Counting the levels of BH⁵⁺ under −1.28 at R = 10

An electron in ℝ³ has H = −½Δ − 5/r_A − 1/r_B in atomic units, with A and B fixed 10 apart. How many states, not counting spin, lie below E = −1.28?

Intervals for energies are rounded outwards (lower ends down, upper ends up). The percentage comes from the printed numbers.

The united atom, of charge 6, has n < 15/4 there, or 1 + 4 + 9 = 14 states. Separate atoms, each shifted by the other charge over R, have 1 + 4 + 9 = 14 on A under −59/50 and 0 on B under −39/50. The classical phase space holds 11.7. None of this is a proof.

With ξ = (r_A+r_B)/10, η = (r_B−r_A)/10 and axial angular momentum ±m, 2r_Ar_B(H + 1.28) splits into
X = −∂(ξ²−1)∂ + m²/(ξ²−1) + 64(ξ²−1) − 60ξ and Y = −∂(1−η²)∂ + m²/(1−η²) + 64(1−η²) − 40η.
Its positive prefactor keeps the number of negative directions, so each pair of eigenvalues with αᵢ + βⱼ < 0 is one level under −1.28, whose united-atom name has l = j+m and n = i+l+1. On Laguerre and Legendre series X and Y are diagonal plus squares. Dropping all squares gives αᵢ ≥ 16(2i+m+1) − m²/4 − 70.3125 and βⱼ ≥ l(l+1) − 40. Keeping the squares among the first N and L coefficients raises these floors, and setting the other coefficients to zero gives ceilings. That brackets the number of levels at each m:
N | L | m=0 | m=1 | m=2 | m≥3 | states | time
0 | 0 | 0–24 | 0–17 | 0–10 | 0–7 | 0–92 | 1 ms
2 | 3 | 2–19 | 1–12 | 0–5 | 0–2 | 4–57 | 4 ms
3 | 5 | 4–13 | 2–7 | 1–2 | 0 | 10–31 | 5 ms
4 | 7 | 5–9 | 3–4 | 1 | 0 | 13–19 | 6 ms
5 | 9 | 6 | 3 | 1 | 0 | 14 | 7 ms

Here are the eigenvalues, each certified to a unit in its last place, and the last β with which each α has a negative sum. All of them grow with m, so the first empty m ends the list.
m = 0: α = −47.0, −18.4, 14.5, 50.9, …; β = −22.6, 10.5, 39.4, 51.9, …. −47.0 pairs up to 39.4 (1sσ to 3dσ); −18.4 pairs up to 10.5 (2sσ, 3pσ); 14.5 pairs up to −22.6 (3sσ).
m = 1: α = −33.8, −2.9, 31.8, …; β = −5.0, 26.1, 52.5, …. −33.8 pairs up to 26.1 (2pπ, 3dπ); −2.9 pairs up to −5.0 (3pπ).
m = 2: α = −20.4, 12.5, …; β = 12.6, 41.7, …. −20.4 pairs up to 12.6 (3dδ).
m = 3: α = −6.9, …; β = 30.3, …. No sum is negative.
That makes exactly 6 + 2×(3 + 1) = 14 states.

The last level in is 3sσ, in [−1.48, −1.47], and the first out is 4fσ, in [−1.01, −1.00]. Phase space was 16% too low.

At R = 5, X's last terms become 16(ξ²−1) − 30ξ, and Y's 16(1−η²) − 20η.
m = 0: α = −25.3, −12.4, 4.7, 25.0, …; β = −10.6, 6.6, 19.3, 23.8, 30.4, …. −25.3 pairs up to 23.8 (1sσ to 4fσ); −12.4 pairs up to 6.6 (2sσ, 3pσ); 4.7 pairs up to −10.6 (3sσ).
m = 1: α = −20.1, −4.8, 14.0, …; β = −1.1, 14.2, 24.3, …. −20.1 pairs up to 14.2 (2pπ, 3dπ); −4.8 pairs up to −1.1 (3pπ).
m = 2: α = −14.6, 2.8, …; β = 8.7, 22.2, …. −14.6 pairs up to 8.7 (3dδ).
m = 3: α = −8.9, …; β = 18.8, …. No sum is negative.
That makes exactly 7 + 2×(3 + 1) = 15 states. From R = 10, the list gains 4fσ.

At R = 20, X's last terms become 256(ξ²−1) − 120ξ, and Y's 256(1−η²) − 80η.
m = 0: α = −90.9, −30.3, 34.4, 102.8, …; β = −46.5, 18.5, 79.5, 108.3, …. −90.9 pairs up to 79.5 (1sσ to 3dσ); −30.3 pairs up to 18.5 (2sσ, 3pσ); 34.4 pairs up to −46.5 (3sσ).
m = 1: α = −61.7, 1.0, 67.7, …; β = −13.0, 50.0, 108.8, …. −61.7 pairs up to 50.0 (2pπ, 3dπ); 1.0 pairs up to −13.0 (3pπ).
m = 2: α = −32.3, 32.4, …; β = 20.5, 81.6, …. −32.3 pairs up to 20.5 (3dδ).
m = 3: α = −3.0, …; β = 54.2, …. No sum is negative.
That makes exactly 6 + 2×(3 + 1) = 14 states.